Slicing a valley into transverse oscillators

(a) A particle in two dimensions has H = −∇² + V with V = 3x⁴ − 4x² + (x²/2 + 4)²(y − x²)² (ħ²/2m = 1). E₀ is its lowest energy. Bound E₀ from below by solving for y at fixed x, and from above by a trial state.
(b) As in (a), with V = 3x⁴ − 4x² + (2x² + 4)²(y − x²)².
(c) As in (a), with V = 3x⁴ − 4x² + (4x² + 4)²(y − x²)².

Bounds are rounded outwards (lower ones down, upper ones up). Gaps and percentages come from the rounded numbers as printed.

(a) At fixed x the y oscillator has energy at least x²/2 + 4. So E₀ is at least the lowest level of a particle on the line, for which now V = 3x⁴ − 7x²/2 + 4. Its ground state is even, so work on x > 0. For real W(x), integrating ‖ψ′ + Wψ‖² by parts gives H = A†A + U, with A = d/dx + W and U = V + W′ − W² (W(0) = 0 leaves no boundary term). As A†A ≥ 0, E₀ ≥ inf U, and a number lies under U if the difference can be written with no negative term.

With W = ax², U = (3 − a²)x⁴ − 7x²/2 + 2ax + 4, and inf U is largest near a = 1.52. For W = x²,
  W′ = 2x and W² = x⁴
  U = 2x⁴ − 7x²/2 + 2x + 4
  U − 4 = 2x⁴ − 7x²/2 + 2x = 2x²(x − 2/3)² + (8/3)x(x − 79/96)² + 671x/3456 ≥ 0
so E₀ ≥ 4.

Upper bound, in the plane. Under ψ², let x and y − κx² be independent Gaussians with variances α and β, and means 0. The Gaussian has ⟨H⟩ = 1/(4α) + 1/(4β) + ακ²/β + 9α² − 4α + β(3α²/4 + 4α + 16) + (1 − κ)²(105α⁴/4 + 60α³ + 48α²), and α = 1/5, β = 3/20 and κ = 3/5 give E₀ ≤ 5/4 + 5/3 + 12/25 − 11/25 + 5049/2000 + 1221/3125 < 5.88.

So 4.00 ≤ E₀ ≤ 5.88, a gap of 27% of the zero-point energy (6.93). Numerically (uncertified) E₀ ≈ 5.594. On the same scale the lower bound misses it by 23%, and the upper by 4.1%. The problem on the line has its level near 4.461, so slicing causes 71% of the best lower bound's miss.

(b) At fixed x the y oscillator has energy at least 2x² + 4. So E₀ is at least the lowest level of a particle on the line, for which now V = 3x⁴ − 2x² + 4.

With W = ax, U = 3x⁴ − (a² + 2)x² + a + 4, and inf U is largest near a = 0.999. For W = x,
  W′ = 1 and W² = x²
  U = 3x⁴ − 3x² + 5
  U − 17/4 = 3x⁴ − 3x² + 3/4 = 3(x² − 1/2)² ≥ 0
so E₀ ≥ 17/4 = 4.25.

With W = bx² + ax, U = (3 − b²)x⁴ − 2abx³ − (a² + 2)x² + 2bx + a + 4, and inf U is largest near a = 0.749 and b = 0.853. For W = x² + 2x/3,
  W′ = 2x + 2/3 and W² = x⁴ + 4x³/3 + 4x²/9
  U = 2x⁴ − 4x³/3 − 22x²/9 + 2x + 14/3
  U − 14/3 = 2x⁴ − 4x³/3 − 22x²/9 + 2x = 2x²(x − 1)² + (8/3)x(x − 5/6)² + 4x/27 ≥ 0
so E₀ ≥ 14/3 > 4.66.

Upper bound, in the plane. The Gaussian has ⟨H⟩ = 1/(4α) + 1/(4β) + ακ²/β + 9α² − 4α + β(12α² + 16α + 16) + (1 − κ)²(420α⁴ + 240α³ + 48α²), and α = 1/6, β = 1/8 and κ = 2/3 give E₀ ≤ 3/2 + 2 + 16/27 − 5/12 + 19/8 + 299/972 = 12361/1944 < 6.36.

So 4.66 ≤ E₀ ≤ 6.36, a gap of 23% of the zero-point energy (7.45). Numerically (uncertified) E₀ ≈ 6.115. On the same scale the lower bounds 4.25 and 4.66 miss it by 25% and 20%, and the upper by 3.3%. The problem on the line has its level near 4.973, so slicing causes 78% of the best lower bound's miss.

(c) At fixed x the y oscillator has energy at least 4x² + 4. So E₀ is at least the lowest level of a particle on the line, for which now V = 3x⁴ + 4.

With W = ax, U = 3x⁴ − a²x² + a + 4, and inf U is largest near a = 1.44. For W = x,
  W′ = 1 and W² = x²
  U = 3x⁴ − x² + 5
  U − 39/8 = 3x⁴ − x² + 1/8 = 2(x² − 1/4)² + x⁴ ≥ 0
so E₀ ≥ 39/8 > 4.87.

With W = bx² + ax, U = (3 − b²)x⁴ − 2abx³ − a²x² + 2bx + a + 4, and inf U is largest near a = 1.36 and b = 0.612. For W = x²/2 + 3x/2,
  W′ = x + 3/2 and W² = x⁴/4 + 3x³/2 + 9x²/4
  U = 11x⁴/4 − 3x³/2 − 9x²/4 + x + 11/2
  U − 31/6 = 11x⁴/4 − 3x³/2 − 9x²/4 + x + 1/3 = (x − 4/5)²(11x²/4 + 275x/96 + 25/48) + 17x³/480 + 21x²/400 ≥ 0
so E₀ ≥ 31/6 > 5.16.

Upper bound, in the plane. The Gaussian has ⟨H⟩ = 1/(4α) + 1/(4β) + ακ²/β + 9α² − 4α + β(48α² + 32α + 16) + (1 − κ)²(1680α⁴ + 480α³ + 48α²), and α = 1/8, β = 1/8 and κ = 3/4 give E₀ ≤ 2 + 2 + 9/16 − 23/64 + 83/32 + 537/4096 = 28377/4096 < 6.93.

So 5.16 ≤ E₀ ≤ 6.93, a gap of 22% of the zero-point energy (7.98). Numerically (uncertified) E₀ ≈ 6.648. On the same scale the lower bounds 4.87 and 5.16 miss it by 22% and 19%, and the upper by 3.5%. The problem on the line has its level near 5.529, so slicing causes 75% of the best lower bound's miss.